Is there a gap in a qutrit chain with the moves 01 ↔ 02 and 10 ↔ 22?

Each site of an infinite chain has the states |0⟩, |1⟩, |2⟩, and H = Σhᵢ, where hᵢ acts on 2 consecutive sites as 3P₁ + P₂ + (1/2)P₃, with orthogonal projectors on
P₁: 3|01⟩ − |02⟩
P₂: 2|10⟩ − 3|22⟩
P₃: the span of |12⟩, |20⟩
Bound Δ, the infimum of the positive spectrum over all finite defects and domain walls between zero-energy states.

All bounds are rounded outwards (lower ones down, upper ones up). The percentage width comes from the printed bounds, as does the percentage after “at least”, which is rounded down.

Up to period 3, the repeating patterns on which no term acts are 0 and 1.

Upper bounds. H maps a finite defect in such patterns only to other shapes and positions of it, and any positive level among these is at least Δ. A search of hundreds of defects for low levels gave these examples:
- …000 111… and …000 2 111… form a closed class, which stays in place. On it 10H = [[27,−9], [−9,3]]. Here there is 1 zero mode, and the next level is 3.
- …111 2 111… cannot move. On it H = 1/2.
- …111 000… and …111 22 000… form a closed class, which stays in place. On it 13H = [[4,−6], [−6,22]]. Here the lowest level is (13 − 3√13)/13 ≤ 0.167950.

On 3 sites, h₁+h₂ splits the strings on which it acts into connected classes:
001 002 (and 1 more with this spectrum): [[27,−9], [−9,3]]/10, eigenvalues 0, 3
010 012 020 022: [[391,0,−117,−60], [0,416,0,−117], [−117,0,104,0], [−60,−117,0,129]]/130, eigenvalues 0.386, 0.703, 3.30, 3.61
100 220 (and 1 more with this spectrum): [[8,−12], [−12,31]]/26, characteristic polynomial 26x² − 39x + 4, eigenvalues (39 − √1105)/52, (39 + √1105)/52
101 102 210 221 222: [[391,−117,0,−60,0], [−117,79,0,0,−60], [0,0,40,0,−60], [−60,0,0,90,0], [0,−60,−60,0,180]]/130, eigenvalues 0, 0.278, 0.658, 1.67, 3.39
112 (and 3 more with this spectrum): 1/2
120: 1
201 202: [[32,−9], [−9,8]]/10, eigenvalues 1/2, 7/2

Lower bounds. Let εₘ be the least nonzero level of m consecutive terms with open ends. Terms more than 1 apart commute, so their products are ≥ 0, and ‖h‖ ≤ 3. Squaring the block and adding its translates, as Knabe did, then gives Δ ≥ (mεₘ − 3)/(m − 1), which no length below makes positive. More flexibly, a semidefinite program makes Σᵢⱼhᵢhⱼ/(m − |i − j|) − γΣhᵢ/m + Y⊗1 − 1⊗Y ≥ 0 on the block, where Y acts on the excited states of m − 1 terms, within each class of strings that they connect. Over all translates Y cancels and only distant products are missing, so H² ≥ γH and Δ ≥ γ.
m | largest matrix | εₘ ≥ | in the class of | unknowns in Y | γ | seconds
2 | 5 | 0.1107 | 100 | 4 | fails (≈ −0.47) | 0.03
3 | 15 | 0.0839 | 1010 | 36 | fails (≈ −0.26) | 0.07
4 | 45 | 0.0883 | 10100 | 267 | 0.16775 | 0.5
5 | 135 | 0.0883 | 101000 | 2011 | 0.167949 | 3
6 | 405 | 0.0883 | 1010000 | – | not run | 0.5

What mattered at m = 4. Each version of that inequality is limited by a worst block state (uncertified), whose products at distance 0, 1, … add up to about the best γ, in units of its energy. With Y = 0 it has 32, 56, 12, <1% of its energy on successive terms, whereas Y forces equal shares.
version | % of its energy in the leading parts of h | products by distance | γ
Y = 0 | P₂: 90, P₁: 10, the rest: <1 | 1.198, −1.476, 0.027, 0.003 | none
no products beyond distance 1 | P₂: 86, P₁: 9, P₃: 5 | 1.158, −1.403 | none
full | P₂: 78, P₃: 20, P₁: 2 | 0.949, −1.005, 0.204, 0.019 | 0.16775

So 0.167949 ≤ Δ ≤ 0.167950, a width of under 0.001% of the upper bound. The level ε₆ ≤ 0.0884, with 27, 56, 16, 1, ≈0, ≈0% of its energy on successive terms, lies at least 47% below Δ: the ends put it inside the bulk gap.